Ising tree of six spins with a uniform cavity mode

With Pauli matrices X, Y, Z, and no cut-off on the quanta, whose energy is the unit,
H = h + a†a + gV(a + a†), g = 0.2,
h = X₁ + X₂ + X₃ + X₄ + X₅ + X₆ + 0.5(Z₁Z₂ + Z₂Z₃ + Z₂Z₆ + Z₃Z₄ + Z₃Z₅),
V = Z₁ + Z₂ + Z₃ + Z₄ + Z₅ + Z₆.
Enclose the lowest energy E.

Bounds are rounded outwards (lower ones down, upper ones up). Gaps come from the printed numbers.

h has the lowest level −6.31935. With |A|² = A†A, dropping |a + gV|² leaves h − 0.04V² ≥ −6.502, where
V² = 6 + 2(Z₁Z₂ + Z₁Z₃ + Z₁Z₄ + Z₁Z₅ + Z₁Z₆ + Z₂Z₃ + Z₂Z₄ + Z₂Z₅ + Z₂Z₆ + Z₃Z₄ + Z₃Z₅ + Z₃Z₆ + Z₄Z₅ + Z₄Z₆ + Z₅Z₆).
The bound ignores the commutators
C = [h, V] = −2i(Y₁ + Y₂ + Y₃ + Y₄ + Y₅ + Y₆),
D = [V, C] = −4(X₁ + X₂ + X₃ + X₄ + X₅ + X₆),
C†C = 24 + 8(Y₁Y₂ + Y₁Y₃ + Y₁Y₄ + Y₁Y₅ + Y₁Y₆ + Y₂Y₃ + Y₂Y₄ + Y₂Y₅ + Y₂Y₆ + Y₃Y₄ + Y₃Y₅ + Y₃Y₆ + Y₄Y₅ + Y₄Y₆ + Y₅Y₆).

Eigenstates have ⟨[H, Va]⟩ = ⟨(C − V)a − gV²⟩ = 0. Adding cg times this and its adjoint turns the square into |a + g(1 − c)V − gcC|², and leaves h − g²[(1 + c²)V² − c(1 − c)D + c²C†C]. Its lowest level, a lower bound on E for any c, is at least −6.433 at c = 0.1, −6.415 at 0.15, −6.409 at 0.2, −6.415 at 0.25 and −6.432 at 0.3 (near the best of eleven values tried, 20 ms in all). For c = 0.2 the operator is
h − 0.0416V² + 0.0064D − 0.0016C†C = −0.288 + 0.9744(X₁ + X₂ + X₃ + X₄ + X₅ + X₆) − 0.0128(Y₁Y₂ + Y₁Y₃ + Y₁Y₄ + Y₁Y₅ + Y₁Y₆ + Y₂Y₃ + Y₂Y₄ + Y₂Y₅ + Y₂Y₆ + Y₃Y₄ + Y₃Y₅ + Y₃Y₆ + Y₄Y₅ + Y₄Y₆ + Y₅Y₆) + 0.4168(Z₁Z₂ + Z₂Z₃ + Z₂Z₆ + Z₃Z₄ + Z₃Z₅) − 0.0832(Z₁Z₃ + Z₁Z₄ + Z₁Z₅ + Z₁Z₆ + Z₂Z₄ + Z₂Z₅ + Z₃Z₆ + Z₄Z₅ + Z₄Z₆ + Z₅Z₆).

The adiabatic bound works with the coordinate q = (a + a†)/2 instead. The zero-point energy of an oscillator of frequency κ gives a†a ≥ (1 − κ²)q² − (1 − κ)/2, and what is left can be minimized at each q. The lowest level of h + 0.4qV is concave in q, so it lies above its chords, and its slope is at most 2.4 in size. At q = 0, ±0.2, …, ±1.4 it is at least −6.32, −6.331, −6.363, −6.418, −6.493, −6.589, −6.704, −6.839. With κ = 0.7 the worst piece is −6.32 − 0.055q + 0.51q² − 0.15, at q ≈ 0.054, so E ≥ −6.472. A finer and wider grid gives −6.395 at κ = 0.85, and a coherent state at q = 0 gives E ≤ −6.319.

Ritz gives −6.3674 with 1 quantum, −6.37113 with 2 and −6.3714671 with 4. From below, E ≥ x if every 64×64 pivot Fₙ = h + n − x − (n + 1)g²VFₙ₊₁⁻¹V is positive, where a completed square shows Fₙ ≥ n/2 for large n. With that and Ritz at 17 quanta, E is in [−6.3714688, −6.3714687] (90 ms). Relative to the shift from h's level (≈ 0.0521) the gaps are 251% (square), 72% (commutator) and 45% (adiabatic).

uncertified means | h | V² | D | C†C
lowest level at c = 0 | −6.31 | 4.87 | 22.86 | 28.41
at c = 0.2 | −6.31 | 4.72 | 22.78 | 29.19
Ritz state, with ⟨a†a⟩ ≈ 0.020 | −6.28 | 4.54 | 22.59 | 31.49

As g varies, with the lower bounds on the left:
g | square | commutator (c) | adiabatic (κ) | E | coherent state
0.05 | −6.331 | −6.325 (0.2) | −6.325 (0.99) | [−6.323, −6.322] | −6.319
0.1 | −6.363 | −6.341 (0.2) | −6.340 (0.96) | [−6.332, −6.331] | −6.319
0.15 | −6.419 | −6.368 (0.2) | −6.360 (0.92) | [−6.348, −6.347] | −6.319
0.2 | −6.502 | −6.409 (0.2) | −6.395 (0.85) | [−6.372, −6.371] | −6.319
0.3 | −6.772 | −6.550 (0.2) | −6.512 (0.65) | [−6.454, −6.453] | −6.319
0.4 | −7.300 | −6.874 (0.25) | −6.794 (0.2) | [−6.654, −6.653] | −6.352